Local energies for the quantum dimer model on a graph of twelve sites and 21 bonds

The bonds ⟨ij⟩ are 1–2, 2–3, 2–4, 3–4, 3–5, 4–5, 4–6, 5–6, 5–7, 5–8, 6–8, 6–9, 6–10, 7–8, 7–11, 8–10, 8–11, 8–12, 9–10, 10–12, 11–12. The states are the coverings of all sites by disjoint bonds. Each way of re-pairing two dimers has amplitude −t, and adds v to the energy of the covering that allows it. Enclose the lowest eigenvalue E₀ for
  (a) t = 1; v = −1
  (b) t = 2; v = 5
  (c) t = 3; v = −2

Bounds are rounded outwards (lower ones down, upper ones up). Percentages come from the rounded numbers as printed.

(a) No off-diagonal element is positive, so by Perron–Frobenius some ground state is nonnegative and has every symmetry. The amplitudes are ψ₁ on [1–2 3–4 5–6 7–8 9–10 11–12], ψ₂ on [1–2 3–4 5–6 7–11 8–12 9–10], ψ₃ on [1–2 3–4 5–7 6–8 9–10 11–12], ψ₄ on [1–2 3–4 5–7 6–9 8–10 11–12], ψ₅ on [1–2 3–4 5–7 6–9 8–11 10–12], ψ₆ on [1–2 3–4 5–8 6–9 7–11 10–12], ψ₇ on [1–2 3–5 4–6 7–8 9–10 11–12], ψ₈ on [1–2 3–5 4–6 7–11 8–12 9–10]. On the amplitudes, H acts as
  (Hψ)₁ = −3ψ₁ − ψ₂ − ψ₃ − ψ₇
  (Hψ)₂ = −ψ₁ − 2ψ₂ − ψ₈
  (Hψ)₃ = −ψ₁ − 2ψ₃ − ψ₄
  (Hψ)₄ = −ψ₃ − 2ψ₄ − ψ₅
  (Hψ)₅ = −ψ₄ − 2ψ₅ − ψ₆
  (Hψ)₆ = −ψ₅ − ψ₆
  (Hψ)₇ = −ψ₁ − 2ψ₇ − ψ₈
  (Hψ)₈ = −ψ₂ − ψ₇ − 2ψ₈
The row sums are −6, −4, −4, −4, −4, −2, −4, −4, so E₀ ≥ −6 (Gershgorin).

For any positive ψ, the lowest level is a weighted average of the entry-by-entry ratios Hψ/ψ, as the overlap of ψ with that nonnegative ground state shows. So the least ratio is a lower bound (Barta), while ⟨H⟩ is an upper bound. ψ = (5, 3, 3, 2, 2, 1, 3, 3) gives Hψ = (−24, −14, −13, −9, −7, −3, −14, −12), with ratios of about −4.8, −4.67, −4.33, −4.5, −3.5, −3, −4.67, −4. The least gives E₀ ≥ −24/5 = −4.8, and ⟨H⟩ = (−120 − 42 − 39 − 18 − 14 − 3 − 42 − 36)/(25 + 9 + 9 + 4 + 4 + 1 + 9 + 9) = −157/35 ≤ −4.4857.

ψ = (18, 10, 9, 5, 3, 1, 10, 8) gives Hψ = (−83, −46, −41, −22, −12, −4, −46, −36), with ratios of about −4.61, −4.6, −4.56, −4.4, −4, −4, −4.6, −4.5. The least gives E₀ ≥ −83/18 ≥ −4.6112, and ⟨H⟩ = (−1494 − 460 − 369 − 110 − 36 − 4 − 460 − 288)/(324 + 100 + 81 + 25 + 9 + 1 + 100 + 64) = −3221/704 ≤ −4.5752.

Hence −4.6112 ≤ E₀ ≤ −4.5752, a gap of 2.3% of the trial energy's depth below the best unsymmetrized configuration (at −3). Numerically (uncertified) E₀ ≈ −4.5806, so the lower bound has 85% of the slack.

(b) Now
  (Hψ)₁ = 15ψ₁ − 2ψ₂ − 2ψ₃ − 2ψ₇
  (Hψ)₂ = −2ψ₁ + 10ψ₂ − 2ψ₈
  (Hψ)₃ = −2ψ₁ + 10ψ₃ − 2ψ₄
  (Hψ)₄ = −2ψ₃ + 10ψ₄ − 2ψ₅
  (Hψ)₅ = −2ψ₄ + 10ψ₅ − 2ψ₆
  (Hψ)₆ = −2ψ₅ + 5ψ₆
  (Hψ)₇ = −2ψ₁ + 10ψ₇ − 2ψ₈
  (Hψ)₈ = −2ψ₂ − 2ψ₇ + 10ψ₈
The row sums are 9, 6, 6, 6, 6, 3, 6, 6, so E₀ ≥ 3.

ψ = (1, 1, 1, 1, 1, 2, 1, 1) gives Hψ = (9, 6, 6, 6, 4, 8, 6, 6), with ratios 9, 6, 6, 6, 4, 4, 6, 6. The least gives E₀ ≥ 4, and ⟨H⟩ = (9 + 6 + 6 + 6 + 4 + 16 + 6 + 6)/(1 + 1 + 1 + 1 + 1 + 4 + 1 + 1) = 59/11 ≤ 5.3637.

ψ = (1, 1, 2, 4, 8, 19, 1, 1) gives Hψ = (7, 6, 10, 20, 34, 79, 6, 6), with ratios of about 7, 6, 5, 5, 4.25, 4.16, 6, 6. The least gives E₀ ≥ 79/19 ≥ 4.1578, and ⟨H⟩ = (7 + 6 + 20 + 80 + 272 + 1501 + 6 + 6)/(1 + 1 + 4 + 16 + 64 + 361 + 1 + 1) = 1898/449 ≤ 4.2272.

Hence 4.1578 ≤ E₀ ≤ 4.2272, a gap of 9.0% of the trial energy's depth below the best unsymmetrized configuration (at 5). Numerically E₀ ≈ 4.2011, so the lower bound has 62% of the slack.

(c) Now
  (Hψ)₁ = −6ψ₁ − 3ψ₂ − 3ψ₃ − 3ψ₇
  (Hψ)₂ = −3ψ₁ − 4ψ₂ − 3ψ₈
  (Hψ)₃ = −3ψ₁ − 4ψ₃ − 3ψ₄
  (Hψ)₄ = −3ψ₃ − 4ψ₄ − 3ψ₅
  (Hψ)₅ = −3ψ₄ − 4ψ₅ − 3ψ₆
  (Hψ)₆ = −3ψ₅ − 2ψ₆
  (Hψ)₇ = −3ψ₁ − 4ψ₇ − 3ψ₈
  (Hψ)₈ = −3ψ₂ − 3ψ₇ − 4ψ₈
The row sums are −15, −10, −10, −10, −10, −5, −10, −10, so E₀ ≥ −15.

ψ = (3, 2, 2, 2, 2, 1, 2, 2) gives Hψ = (−36, −23, −23, −20, −17, −8, −23, −20), with ratios −12, −11.5, −11.5, −10, −8.5, −8, −11.5, −10. The least gives E₀ ≥ −12, and ⟨H⟩ = (−108 − 46 − 46 − 40 − 34 − 8 − 46 − 40)/(9 + 4 + 4 + 4 + 4 + 1 + 4 + 4) = −184/17 ≤ −10.8235.

ψ = (18, 11, 10, 6, 3, 1, 11, 9) gives Hψ = (−204, −125, −112, −63, −33, −11, −125, −102), with ratios of about −11.33, −11.36, −11.2, −10.5, −11, −11, −11.36, −11.33. The least gives E₀ ≥ −125/11 ≥ −11.3637, and ⟨H⟩ = (−3672 − 1375 − 1120 − 378 − 99 − 11 − 1375 − 918)/(324 + 121 + 100 + 36 + 9 + 1 + 121 + 81) = −8948/793 ≤ −11.2837.

Hence −11.3637 ≤ E₀ ≤ −11.2837, a gap of 1.5% of the trial energy's depth below the best unsymmetrized configuration (at −6). Numerically E₀ ≈ −11.2931, so the lower bound has 88% of the slack.